Raising a lower bound a few operators at a time: 13 electrons in 8 orbitals of F···Cl···H with Cl 2.79 Å from F and 1.43 Å from H

The reacting complex F···Cl···H, with Cl 2.79 Å from F and 1.43 Å from H, in a straight line. It lies along z. We keep 13 electrons in 8 localized ROHF/6-31G orbitals of the doublet, and freeze the other 14. Filled in the mean field: 1 = s(Cl), 2 = px(F), 3 = py(F), 4 = σ(Cl–H), 5 = px(Cl), 6 = py(Cl). Half filled: 7 = pz(F). Empty: 8 = σ*(Cl–H).

Let a_p and b_p remove an up and a down electron from orbital p, and E_pq = a_p†a_q + b_p†b_q. Then H = Σ h_pq E_pq + ½ Σ (pq|rs) (E_pq E_rs − δ_qr E_ps) is defined by these rounded integrals, with h_pq = h_qp and (pq|rs) = (qp|rs) = (rs|pq). Any others are set to zero. That can drop small repulsion integrals, apart from their mean field, which we add to h. With that and the rounding, this H is only a model of the active space. Energies are in millihartree.
h11 = −5287, h22 = −5485, h33 = −5485, h44 = −4490, h55 = −4581, h66 = −4581, h77 = −5570, h88 = −3754, h14 = −218, h17 = −14, h18 = 57, h25 = 9, h36 = 9, h47 = 62, h48 = −685, h78 = −85
(11|11) = 609, (11|22) = 208, (11|33) = 208, (11|44) = 413, (11|55) = 521, (11|66) = 521, (11|77) = 217, (11|88) = 396, (22|22) = 922, (22|33) = 830, (22|44) = 153, (22|55) = 183, (22|66) = 182, (22|77) = 840, (22|88) = 156, (33|33) = 922, (33|44) = 153, (33|55) = 182, (33|66) = 183, (33|77) = 840, (33|88) = 156, (44|44) = 573, (44|55) = 421, (44|66) = 421, (44|77) = 158, (44|88) = 532, (55|55) = 526, (55|66) = 468, (55|77) = 188, (55|88) = 388, (66|66) = 526, (66|77) = 188, (66|88) = 388, (77|77) = 944, (77|88) = 162, (88|88) = 545
(14|14) = 39, (15|15) = 106, (16|16) = 106, (17|17) = 2, (18|18) = 50, (23|23) = 46, (27|27) = 47, (37|37) = 47, (45|45) = 28, (46|46) = 28, (47|47) = 2, (48|48) = 149, (56|56) = 29, (58|58) = 17, (68|68) = 17, (78|78) = 2
(11|14) = −15, (11|17) = −17, (11|18) = −38, (11|47) = 5, (11|48) = 121, (22|14) = −17, (22|17) = 19, (22|18) = −25, (22|25) = −4, (22|36) = −3, (22|47) = −22, (22|48) = 30, (22|78) = 28, (33|14) = −17, (33|17) = 19, (33|18) = −25, (33|25) = −3, (33|36) = −4, (33|47) = −22, (33|48) = 30, (33|78) = 28, (44|14) = 50, (44|17) = −10, (44|18) = 58, (44|47) = 16, (44|48) = −14, (44|78) = −11, (55|14) = 24, (55|17) = −14, (55|18) = 8, (55|47) = 6, (55|48) = 96, (55|78) = −2, (66|14) = 24, (66|17) = −14, (66|18) = 8, (66|47) = 6, (66|48) = 96, (66|78) = −2, (77|14) = −19, (77|17) = 22, (77|18) = −27, (77|25) = −3, (77|36) = −3, (77|47) = −25, (77|48) = 32, (77|78) = 32, (88|14) = 25, (88|17) = −10, (88|18) = 44, (88|47) = 15, (88|48) = −61, (88|78) = −12
(14|18) = 41, (14|47) = 2, (14|48) = 11, (15|45) = 25, (15|57) = −4, (15|58) = 14, (16|46) = 25, (16|67) = −4, (16|68) = 14, (17|48) = −3, (18|47) = 3, (18|48) = −17, (18|78) = −3, (27|28) = 2, (37|38) = 2, (45|58) = 19, (46|68) = 19, (47|48) = −5, (48|78) = 8

E₀ is the lowest energy of this finite-basis H for 13 electrons with total spin 1/2. ⟨H⟩ is linear in the moments γ_pq = ⟨E_pq⟩ and Γ(pq|rs) = ⟨E_pq E_rs⟩ − δ_qr γ_ps, the spin-free one- and two-electron reduced density matrices (RDMs). As H is real, we can take the state to be real, with γ_pq = γ_qp and Γ(pq|rs) = Γ(rs|pq) = Γ(qp|sr). Minimizing ⟨H⟩ over all values of the moments that meet a chosen set of necessary conditions is a semidefinite program, and gives a lower bound (the variational 2-RDM method, or bootstrap).

Our operators are the excitations E_pq, the triplet excitations M_pq = √6 b_p†a_q, the singlet pairs S_pq = b_q a_p + b_p a_q, the triplet pairs T_pq = √6 a_q a_p, the hole pairs S† and T†, and c_p = √2 a_p and c†. The square roots only clear fractions. Averaging a state over all directions of its spin leaves γ and Γ unchanged, so we always do so, for trial states too. Then γ and Γ determine the averages of our operators' products. Normal ordering gives
⟨E_pq†E_rs⟩ = δ_pr γ_qs + Γ(qp|rs)
⟨M_pq†M_rs⟩ = 3δ_pr γ_qs − Γ(qp|rs) − 2Γ(qs|rp)
⟨S_pq†S_rs⟩ = Γ(pr|qs) + Γ(ps|qr)
⟨T_pq†T_rs⟩ = Γ(pr|qs) − Γ(ps|qr)
For holes, add 2δ_pq w_rs + 2δ_rs w_pq − δ_ps w_rq − δ_rq w_ps to each Γ(pq|rs), where w = δ − γ.

The N-representability conditions that we impose are:
- Sum rules, two for the number of electrons and one for the total spin: Σ γ_pp = 13, Σ_r Γ(pq|rr) = 12γ_pq and Σ Γ(pq|qp) = −60.
- Box bounds: 0 ≤ γ_pp ≤ 2, 0 ≤ Γ(pp|qq) ≤ 4, and any other γ is within ±1 and Γ within ±2.
- ⟨A†A⟩ ≥ 0 for each single operator A above.
- The square O†O has ⟨O†O⟩ ≥ 0 for every real combination O of the operators in a chosen basis, so that their moment matrix ⟨A†B⟩ is positive semidefinite. It has a block for each type of operator, and the constant 1 counts as type E. Complete blocks give the P (S, T), Q (S†, T†) and G (E, M) conditions.

This H is small enough to diagonalize, so we do that first. To make a trial state, we take the main kets of the exact lowest state, and optimize and round their amplitudes. This trial state, which we don't normalize, gives an upper bound. In its kets, pq creates the singlet pair a_p†b_q† + a_q†b_p†, pp creates a_p†b_p†, and a lone p creates a_p†.
ψ = 500|11 22 33 44 55 66 7⟩ − 69|11 22 33 55 66 88 7⟩ − 18|14 22 33 55 66 88 7⟩ − 13|22 33 44 55 66 88 7⟩ − 6|11 22 33 44 55 88 7⟩ − 6|11 22 33 44 66 88 7⟩ − 6|11 22 33 48 55 66 7⟩ + 5|11 22 33 55 66 88 4⟩ + 5|18 22 33 44 55 66 7⟩ − 4|11 22 33 55 66 77 8⟩ + 2|18 22 33 55 66 77 4⟩ − 2|22 33 44 55 66 88 1⟩
Its energy is U ≈ −37145.552, and its correlation energy, counted from its first ket, is 24. The orbitals hold 2.00, 2.00, 2.00, 1.96, 2.00, 2.00, 1.00 and 0.04 electrons. By the gap we mean U minus the lower bound, and by a gain or loss a rise or fall of the lower bound. We also solve with complete blocks beforehand, and use that bound and E₀ to judge our progress and decide when to stop.

We start from the 176 operators that come nearest to annihilating ψ, and add 4 by a quick search that, after each solve, takes the candidate with the highest estimated gain per operator. That gives this basis:
Block E: all but the constant, E11, E22, E33, E44, E55, E66, E71, E72, E73, E74, E75, E76, E77, E81, E82, E83, E84, E85, E86 and E87
Block M: all but M71, M72, M73, M74, M75, M76, M77, M81, M82, M83, M85, M86 and M87
Block S: S18, S28, S38, S48, S58, S68, S77, S78, S88
Block S†: all but S44†
Block T: T18, T28, T38, T48, T58, T68, T78
Block T†: all but T78†
Block c: c8
Block c†: all but c7† and c8†
The bound is then −37199.2.

At each step we look for single operators or small groups that would rule out the current minimizer, and shortlist them, mainly by cheap estimates that use ψ. We try each candidate by solving again, and keep the one that raises the bound most per operator. Those that we show or work through are picked afterwards: the winner, and a sample that favours large gains and violations. Choices are made before rounding, and ties or very near ties are broken arbitrarily. Gains, losses and computed bounds follow from the rounded gaps, so a very small gain or loss shows as zero. Moments, matrix entries, weights and other diagnostics are each rounded from unrounded values, so they can disagree in the last digits, or show as zero when small. Numbers are computed in floating point unless they are called proved. Proved bounds are rounded outwards, and the windows between them come from the printed numbers, as do percentages. By the minimizer we mean the optimal moments, taken near their analytic centre if they aren't unique.

The dual solution is a certificate: it writes ⟨H⟩ as the bound plus nonnegative terms, such as weighted squares. A term's slack is its value in ψ, so the slacks add up to the gap and show where the bound, or ψ, falls short. In a tight certificate, an operator's square can therefore have a large weight only if the operator nearly annihilates ψ. A certificate's split into squares isn't unique, so squares that we quote in different places can come from different splits.

Step 1. The gap is 53.6. We try 24 candidates, and show 8.
(a) The minimizer has Γ(47|47) = −2 (0.00 in ψ; coefficient 2 in ⟨H⟩). For A = S44† and B = S77†,
⟨A†A⟩ = 4 − 4γ44 + 2Γ(44|44) = 0
⟨A†B⟩ = 2Γ(47|47) = −4, ⟨B†B⟩ = 4 − 4γ77 + 2Γ(77|77) = 0.00
So O = A + B has ⟨O†O⟩ = −8.0, against 0.08 in ψ.
Adding S44† gains 42.1.
(b) The minimizer has Γ(47|47) = −2 (0.00 in ψ; coefficient 2 in ⟨H⟩), γ44 = 1.70, γ77 = 1.25, Γ(44|77) = 2.35 and Γ(47|74) = −1.13. For O = M47 − 0.9 M74,
⟨O†O⟩ = [3γ77 − 2Γ(44|77) − Γ(47|74)] + 0.81[3γ44 − 2Γ(44|77) − Γ(47|74)] + 5.4Γ(47|47) = 0.18 + 1.24 − 10.80 = −9.38, against 2.4 in ψ.
Adding M74 gains 7.4.
(c) For O = E47 + 0.9 E74,
⟨O†O⟩ = [γ77 + Γ(47|74)] + 0.81[γ44 + Γ(47|74)] + 1.8Γ(47|47) = 0.12 + 0.46 − 3.60 = −3.02, against 0.81 in ψ.
Adding E74 gains 7.3.
Gains from other candidates: E71 → 0.7; E84 → 5.8; M77 → 0.2; S44 → 34.4; T78† → 5.1.
We keep S44†, which puts a singlet pair into σ(Cl–H). To see why S44† and S88† go together, note that S44†|11 22 33 55 66 88 7⟩ = S88†|11 22 33 44 55 66 7⟩. These kets have amplitudes −69 and 500 in ψ, so they cancel in S44† + 0.14 S88†. Its square averages to 0.00027 in ψ, against 0.075 for S44† alone. The new certificate has S44† in the square of S44† + 0.19 S88† − 0.18 S48† + 0.18 S11† + …, with weight 161, and its cross terms with S44† supply 126 of the coefficient 149 of Γ(48|48) in ⟨H⟩.

Step 2. The gap is 11.49. We try 24 candidates, and show 11.
Slack in each block or other part of the certificate, leaving out any that rounds to zero: E 0.3, M 2.1, S 5.7, S† 3.2, T† 0.2.
Terms with most slack, taking at most one from each block: the square of S88 − 0.59 S48 + 0.29 S18 − 0.2 S78 + … with weight 71 has 5.7; the square of S44† + 0.51 S11† + 0.36 S48† + 0.23 S88† + … with weight 113 has 2.4; the square of M17 − 0.76 M44 − 0.75 M11 + 0.68 M48 + … with weight 25 has 1.8.
(a) The minimizer has Γ(11|88) = 0.21 (0.08 in ψ) and Γ(17|48) = 0.30 (0.00 in ψ; coefficient −6 in ⟨H⟩). For A = M18, B = M48 and C = M74,
⟨A†A⟩ = 3γ88 − 2Γ(11|88) − Γ(18|81) = 0.023
⟨A†B⟩ = −2Γ(14|88) − Γ(18|84) = −0.06, ⟨B†B⟩ = 3γ88 − 2Γ(44|88) − Γ(48|84) = 0.21
⟨A†C⟩ = −2Γ(17|48) − Γ(18|47) = −0.36, ⟨B†C⟩ = −3Γ(47|48) = −0.01, ⟨C†C⟩ = 3γ44 − 2Γ(44|77) − Γ(47|74) = 2.86
So O = A + 0.2B + 0.1C has ⟨O†O⟩ = −0.036, against 0.031 in ψ.
Adding M74 gains 1.37.
(b) The minimizer has Γ(17|48) = 0.30 (0.00 in ψ; coefficient −6 in ⟨H⟩) and Γ(18|47) = −0.25 (−0.01 in ψ; coefficient 6 in ⟨H⟩). For A = T14† and B = T78†,
⟨A†A⟩ = 6 − 3γ11 − 3γ44 + Γ(11|44) − Γ(14|41) = 0.00
⟨A†B⟩ = Γ(17|48) − Γ(18|47) = 0.55, ⟨B†B⟩ = 6 − 3γ77 − 3γ88 + Γ(77|88) − Γ(78|87) = 2.79
So O = A − 0.2B has ⟨O†O⟩ = −0.11, against 0.11 in ψ.
Adding T78† gains 2.30.
Gains from other candidates: E74 → 1.54; E77 → 0.34; E81 → 0.32; E84 → 2.29; M71 → 0.30; S11 → 0.38; S14 → 1.02; S44 → 7.94; S47 → 0.22.
We keep S44, which takes a singlet pair from σ(Cl–H). Note that S88|11 22 33 55 66 88 7⟩ = S44|11 22 33 44 55 66 7⟩. These kets have amplitudes −69 and 500 in ψ, so they cancel in S88 + 0.14 S44. Its square averages to 0.014 in ψ, against 0.089 for S88 alone. The new certificate has S44 in the square of S88 − 0.54 S48 + 0.29 S18 + 0.14 S44 + …, with weight 85, and its cross terms with S44 supply 46 of the coefficient 149 of Γ(48|48) in ⟨H⟩.

In tables, O combines the new operators, and perhaps some already in the basis, so that its square has a negative average at the minimizer.

Step 3. The gap is 3.55. We try 26 candidates, and show 8.
Slack by part: E 0.18, M 0.77, S 1.15, S† 1.18, T† 0.27.
Terms with most slack: the square of S88 − 0.54 S48 + 0.29 S18 − 0.21 S78 + … with weight 85 has 1.1; the square of S14† − 0.42 S18† − 0.39 S11† − 0.19 S55† + … with weight 155 has 0.7.
The minimizer has Γ(17|48) = 0.24 (0.00 in ψ; coefficient −6 in ⟨H⟩) and Γ(18|47) = −0.20 (−0.01 in ψ; coefficient 6 in ⟨H⟩). For A = T14† and B = T78†,
⟨A†A⟩ = 6 − 3γ11 − 3γ44 + Γ(11|44) − Γ(14|41) = 0
⟨A†B⟩ = Γ(17|48) − Γ(18|47) = 0.44, ⟨B†B⟩ = 6 − 3γ77 − 3γ88 + Γ(77|88) − Γ(78|87) = 2.89
So O = A − 0.1B has ⟨O†O⟩ = −0.059, against 0.027 in ψ.
Adding T78† gains 1.26.
Other candidates:
add | O | ⟨O†O⟩ | in ψ | gain
E74 | E18 + 0.2 E74 | −0.034 | 0.040 | 0.85
E84 | E17 − 0.7 E48 − 0.2 E84 | −0.072 | 0.024 | 1.16
M77 | M17 + 0.4 M47 + 0.4 M48 − 0.08 M84 + 0.04 M77 | −0.0025 | 0.011 | 0.05
M81 | M18 − 0.8 M17 − 0.8 M48 − 0.7 M47 + 0.2 M84 − 0.1 M81 | −0.039 | 0.044 | 0.82
S11 | S88 + 0.3 S77 + 0.14 S44 + 0.04 S11 | −0.0026 | 0.013 | 0.39
S11, S14, S47 | S88 + 0.14 S44 − 0.1 S14 + 0.1 S47 + 0.04 S11 | −0.027 | 0.010 | 1.57
S14 | S88 + 0.14 S44 − 0.1 S14 | −0.011 | 0.0058 | 0.93
We keep T78†, which puts a triplet pair into pz(F) and σ*(Cl–H). The new certificate has T78† in the square of T14† − 0.3 T48† − 0.26 T18† − 0.016 T78† + …, with weight 188, and its cross terms with T78† supply all of the coefficient −6 of Γ(17|48) in ⟨H⟩.

Step 4. The gap is 2.291. We try 30 candidates, and show 6.
Slack by part: E 0.16, M 0.36, S 1.02, S† 0.54, T† 0.21.
Terms with most slack: the square of S88 − 0.6 S48 + 0.27 S18 − 0.22 S78 + … with weight 77 has 1.0; the square of S44† + 0.85 S11† − 0.62 S14† + 0.42 S55† + … with weight 76 has 0.35.
The minimizer has Γ(48|77) = −0.09 (−0.02 in ψ; coefficient 64 in ⟨H⟩) and Γ(22|48) = 0.01 (−0.04 in ψ; coefficient 60 in ⟨H⟩). For A = E48, B = E77, C = E22 and D = E84,
⟨A†A⟩ = γ88 + Γ(48|84) = 0.044
⟨A†B⟩ = Γ(48|77) = −0.090, ⟨B†B⟩ = γ77 + Γ(77|77) = 1.35
⟨A†C⟩ = Γ(22|48) = 0.013, ⟨B†C⟩ = Γ(22|77) = 2.11, ⟨C†C⟩ = γ22 + Γ(22|22) = 3.82
⟨A†D⟩ = Γ(48|48) = −0.27, ⟨B†D⟩ = Γ(48|77) = −0.09, ⟨C†D⟩ = Γ(22|48) = 0.01, ⟨D†D⟩ = γ44 + Γ(48|84) = 1.94
So O = A + 0.5B − 0.3C + 0.2D has ⟨O†O⟩ = −0.055, against 0.026 in ψ.
Adding E22, E77 and E84 gains 0.231, and separately they gain 0.004, 0.008 and 0.085.
Other candidates:
add | O | ⟨O†O⟩ | in ψ | gain
E33, E77, E84 | E48 + 0.5 E77 − 0.3 E33 + 0.2 E84 | −0.058 | 0.026 | 0.231
M81 | M48 + 0.8 M78 + 0.3 M88 − 0.16 M84 + 0.05 M81 | −0.0078 | 0.050 | 0.077
S11, S14, S47 | S88 + 0.14 S44 − 0.1 S14 + 0.1 S47 + 0.04 S11 | −0.024 | 0.010 | 1.331
S14 | S88 + 0.14 S44 − 0.1 S14 | −0.0087 | 0.0058 | 0.837
S66 | S88 − 0.5 S48 + 0.2 S18 − 0.2 S78 + 0.14 S44 + 0.02 S66 | −0.0015 | 0.013 | 0.085
We keep S14, which takes a singlet pair from s(Cl) and σ(Cl–H).

Step 5. The gap is 1.454. We try 31 candidates, and show 10.
(a) The minimizer has Γ(66|88) = 0.100 (0.089 in ψ). For A = M68, B = M37 and C = M86,
⟨A†A⟩ = 3γ88 − 2Γ(66|88) − Γ(68|86) = 0.00261
⟨A†B⟩ = −2Γ(36|87) − Γ(37|86) = 0.0079, ⟨B†B⟩ = 3γ77 − 2Γ(33|77) − Γ(37|73) = 0.16
⟨A†C⟩ = −3Γ(68|68) = 0.124, ⟨B†C⟩ = −Γ(37|68) − 2Γ(38|67) = 0.00, ⟨C†C⟩ = 3γ66 − 2Γ(66|88) − Γ(68|86) = 5.85
So O = A − 0.05B − 0.02C has ⟨O†O⟩ = −0.00040, against 0.00038 in ψ.
Adding M86 gains 0.004.
(b) The minimizer has Γ(18|18) = −0.067 (−0.051 in ψ; coefficient 50 in ⟨H⟩) and Γ(88|88) = 0.0440 (0.0444 in ψ). For A = S88, B = S44, C = S14 and D = S11,
⟨A†A⟩ = 2Γ(88|88) = 0.08806
⟨A†B⟩ = 2Γ(48|48) = −0.5384, ⟨B†B⟩ = 2Γ(44|44) = 3.907
⟨A†C⟩ = 2Γ(18|48) = 0.1402, ⟨B†C⟩ = 2Γ(14|44) = 0.006, ⟨C†C⟩ = Γ(11|44) + Γ(14|41) = 1.96
⟨A†D⟩ = 2Γ(18|18) = −0.1342, ⟨B†D⟩ = 2Γ(14|14) = 0.019, ⟨C†D⟩ = 2Γ(11|14) = 0.02, ⟨D†D⟩ = 2Γ(11|11) = 3.98
So O = A + 0.14B − 0.07C + 0.03D has ⟨O†O⟩ = −0.00065, against 0.0018 in ψ.
Adding S11 gains 0.281.
Gains from other candidates: E22, E77 and E84 → 0.253; E33, E77 and E84 → 0.253; E84 → 0.120; M81 and M87 → 0.273; S11, S47 and S55 → 0.615; S11, S47 and S66 → 0.615; S17 → 0.038; S47 → 0.209.
We keep S11, which takes a singlet pair from s(Cl).

Step 6. The gap is 1.173. We try 29 candidates, and show 9.
add | O | ⟨O†O⟩ | in ψ | gain
E22, E77 | E48 + 0.5 E77 − 0.29 E22 − 0.2 E88 | −0.011 | 0.054 | 0.024
E22, E77, E84 | E48 + 0.5 E77 − 0.3 E22 + 0.2 E84 | −0.053 | 0.026 | 0.241
E33, E77, E84 | E48 + 0.5 E77 − 0.3 E33 + 0.2 E84 | −0.053 | 0.026 | 0.241
E77, E84 | E48 − 0.5 E17 + 0.15 E84 + 0.1 E77 | −0.0069 | 0.0095 | 0.171
E84 | E17 − 0.6 E48 + 0.3 E47 − 0.1 E84 | −0.0021 | 0.0019 | 0.106
M81 | M48 + 0.7 M78 + 0.5 M88 − 0.15 M84 + 0.04 M81 | −0.0053 | 0.038 | 0.053
M81, M87 | M48 + 0.4 M78 − 0.15 M84 − 0.05 M87 + 0.04 M81 | −0.010 | 0.017 | 0.230
S47 | S88 + 0.14 S44 + 0.1 S47 − 0.07 S14 | −0.0059 | 0.010 | 0.213
S66 | S88 − 0.17 S78 + 0.14 S44 − 0.07 S14 + 0.03 S11 + 0.02 S66 | −0.00027 | 0.0021 | 0.094
We keep S47, which takes a singlet pair from σ(Cl–H) and pz(F).

Step 7. The gap is 0.960. We try 30 candidates, and show 6.
add | O | ⟨O†O⟩ | in ψ | gain
E22, E77, E84 | E48 + 0.4 E77 − 0.2 E22 + 0.2 E84 | −0.051 | 0.011 | 0.203
M81, M87 | M48 − 0.14 M84 + 0.1 M47 + 0.04 M81 − 0.03 M87 | −0.0010 | 0.0020 | 0.089
M85 | M58 − 0.05 M27 − 0.02 M85 | −0.00042 | 0.00038 | 0.002
S55 | S88 + 0.14 S44 − 0.07 S14 + 0.04 S47 + 0.03 S11 + 0.02 S55 | −0.00087 | 0.0016 | 0.121
S55, S66 | S88 + 0.14 S44 − 0.07 S14 + 0.03 S11 + 0.02 S55 + 0.02 S66 | −0.0010 | 0.0013 | 0.296
S66 | S88 + 0.14 S44 − 0.07 S14 + 0.04 S47 + 0.03 S11 + 0.02 S66 | −0.00087 | 0.0016 | 0.121
We keep S55 and S66.

Step 8. The gap is 0.664. We try 31 candidates, and show 10.
Terms with most slack: the square of S48† − 0.61 S18† − 0.48 S44† + 0.47 S14† + … with weight 65 has 0.16; the square of T48† + 0.44 T17† − 0.39 T18† − 0.28 T14† + … with weight 49 has 0.12; the square of M14 + 0.62 M88 − 0.46 M18 + 0.24 M41 + … with weight 61 has 0.11.
(a) The minimizer has Γ(48|77) = −0.11 (−0.02 in ψ; coefficient 64 in ⟨H⟩) and Γ(22|77) = 2.15 (2.00 in ψ). For A = E48, B = E77 and C = E22,
⟨A†A⟩ = γ88 + Γ(48|84) = 0.042
⟨A†B⟩ = Γ(48|77) = −0.109, ⟨B†B⟩ = γ77 + Γ(77|77) = 1.462
⟨A†C⟩ = Γ(22|48) = 0.002, ⟨B†C⟩ = Γ(22|77) = 2.154, ⟨C†C⟩ = γ22 + Γ(22|22) = 3.77
So O = A + 0.5B − 0.3C has ⟨O†O⟩ = −0.010, against 0.054 in ψ.
Adding E22 and E77 gains 0.041, and separately they gain 0.001 and 0.001.
(b) The minimizer has Γ(17|71) = −1.15 (−1.00 in ψ; coefficient 2 in ⟨H⟩). For A = E17, B = E48, C = E47 and D = E84,
⟨A†A⟩ = γ77 + Γ(17|71) = 0.0049
⟨A†B⟩ = Γ(17|84) = 0.0004, ⟨B†B⟩ = γ88 + Γ(48|84) = 0.0415
⟨A†C⟩ = Γ(17|74) = −0.0133, ⟨B†C⟩ = γ78 + Γ(47|84) = −0.0008, ⟨C†C⟩ = γ77 + Γ(47|74) = 0.040
⟨A†D⟩ = Γ(17|48) = 0.0204, ⟨B†D⟩ = Γ(48|48) = −0.272, ⟨C†D⟩ = Γ(47|48) = 0.003, ⟨D†D⟩ = γ44 + Γ(48|84) = 1.95
So O = A − 0.6B + 0.3C − 0.1D has ⟨O†O⟩ = −0.0021, against 0.0019 in ψ.
Adding E84 gains 0.110.
Gains from other candidates: E22, E77 and E84 → 0.211; E33, E77 and E84 → 0.211; M74 → 0.021; M77, M81 and M87 → 0.051; M81 → 0.006; M85 → 0.001; M87 → 0.012; S17 → 0.011.
We keep E84, which moves an electron from σ(Cl–H) to σ*(Cl–H). Note that E48|11 22 33 55 66 88 7⟩ = E84|11 22 33 44 55 66 7⟩. These kets have amplitudes −69 and 500 in ψ, so they cancel in E48 + 0.14 E84. Its square averages to 0.0033 in ψ, against 0.040 for E48 alone. The new certificate has E84 in the square of E18 + 0.87 E48 − 0.48 E17 − 0.13 E47 + 0.09 E84 + …, with weight 85, and its cross terms with E84 supply −2.0 of the coefficient −10 of Γ(47|48) in ⟨H⟩.

Step 9. The gap is 0.554. We try 31 candidates, and show 9.
Slack by part: E 0.07, M 0.09, S 0.08, S† 0.18, T† 0.13.
(a) The minimizer has Γ(48|77) = −0.09 (−0.02 in ψ; coefficient 64 in ⟨H⟩). For A = E48, B = E84 and C = E77,
⟨A†A⟩ = γ88 + Γ(48|84) = 0.0414
⟨A†B⟩ = Γ(48|48) = −0.272, ⟨B†B⟩ = γ44 + Γ(48|84) = 1.95
⟨A†C⟩ = Γ(48|77) = −0.088, ⟨B†C⟩ = Γ(48|77) = −0.09, ⟨C†C⟩ = γ77 + Γ(77|77) = 1.34
So O = A + 0.14B + 0.07C has ⟨O†O⟩ = −0.0041, against 0.0051 in ψ.
Adding E77 gains 0.062.
(b) The minimizer has Γ(48|77) = −0.09 (−0.02 in ψ; coefficient 64 in ⟨H⟩) and Γ(66|77) = 2.23 (2.00 in ψ). For A = E48, B = E77, C = E66 and D = E84,
⟨A†A⟩ = γ88 + Γ(48|84) = 0.041
⟨A†B⟩ = Γ(48|77) = −0.088, ⟨B†B⟩ = γ77 + Γ(77|77) = 1.34
⟨A†C⟩ = Γ(48|66) = −0.043, ⟨B†C⟩ = Γ(66|77) = 2.226, ⟨C†C⟩ = γ66 + Γ(66|66) = 4.00
⟨A†D⟩ = Γ(48|48) = −0.272, ⟨B†D⟩ = Γ(48|77) = −0.09, ⟨C†D⟩ = Γ(48|66) = −0.04, ⟨D†D⟩ = γ44 + Γ(48|84) = 1.95
So O = A + 0.5B − 0.3C + 0.2D has ⟨O†O⟩ = −0.038, against 0.026 in ψ.
Adding E66 and E77 gains 0.107, and separately they gain 0.000 and 0.062.
Gains from other candidates: E22 and E77 → 0.101; E33 and E77 → 0.101; E33, E77 and E81 → 0.141; E44 and E77 → 0.111; M77 → 0.021; M77, M81 and M87 → 0.056; S17 → 0.017.
We keep E77, which counts the electrons in pz(F).

Steps 10 and 11, showing only what we keep:
step | gap | add | O | ⟨O†O⟩ | in ψ | gain
10 | 0.492 | E81 | E48 − 0.7 E18 + 0.17 E84 + 0.07 E77 − 0.06 E81 | −0.0030 | 0.0017 | 0.071
11 | 0.421 | E87 | E48 + 0.6 E47 + 0.14 E84 + 0.1 E87 − 0.03 E81 | −0.0036 | 0.017 | 0.060

With 12 operators added, the bound is −37145.913 and the gap is 0.361. We stop here, because little is left to gain in this way.

Gains from completing one block: E → 0.202; M → 0.075; S → 0.009; T → 0.000.
Completing every block, which gives all of P, Q and G, would leave a gap of 0.098. Adding the T1 and T2 conditions as well, ⟨O†O + OO†⟩ ≥ 0 for every cubic O, would leave 0.026.

To see which of the first 10 choices still matter, we take each out of the final basis in turn:
operators | gain when added | loss if removed now
S44† | 42.1 | 13.45
S44 | 7.94 | 6.86
T78† | 1.26 | 0.060
S14 | 0.837 | 0.952
S11 | 0.281 | 0.336
S47 | 0.213 | 0.176
S55, S66 | 0.296 | 0.248
E84 | 0.110 | 0.272
E77 | 0.062 | 0.187
E81 | 0.071 | 0.120

The sum-of-squares certificate for the conditions that we chose, rounded to rational numbers and verified in exact arithmetic, proves E₀ ≥ −37145.914. These are some of its main squares:
weight | operator | slack
293 | S14† + 0.4 S18† + 0.23 S44† + 0.18 S48† + … | 0.001
176 | S48† − 0.37 S18† + 0.16 S11† − 0.15 S44† + … | 0.030
120 | E18 − 0.31 E14 + 0.22 E48 − 0.16 E17 + … | 0.019
117 | S88 − 0.39 S48 − 0.15 S78 + 0.13 S44 + … | 0.095
96 | E48 − 0.29 E17 + 0.14 E84 + 0.04 E78 + … | 0.036
17 | M18 + 0.61 M48 + 0.42 M17 + 0.37 M11 + … | 0.006
The operator S44† + 3.4 S14† puts an electron into the combination of orbitals φ4 + 3.4φ1 (where φ_p is orbital p), which already holds 2.00 electrons. So its square averages to only 0.0010 in ψ, against 0.075 for S44† alone.

With the trial state, we have proved −37145.914 ≤ E₀ ≤ −37145.552, a window of 0.362, or 1.5% of ψ's correlation energy. Our earlier diagonalization gave E₀ ≈ −37145.577, so the lower bound is off by 0.337 and the upper by 0.025.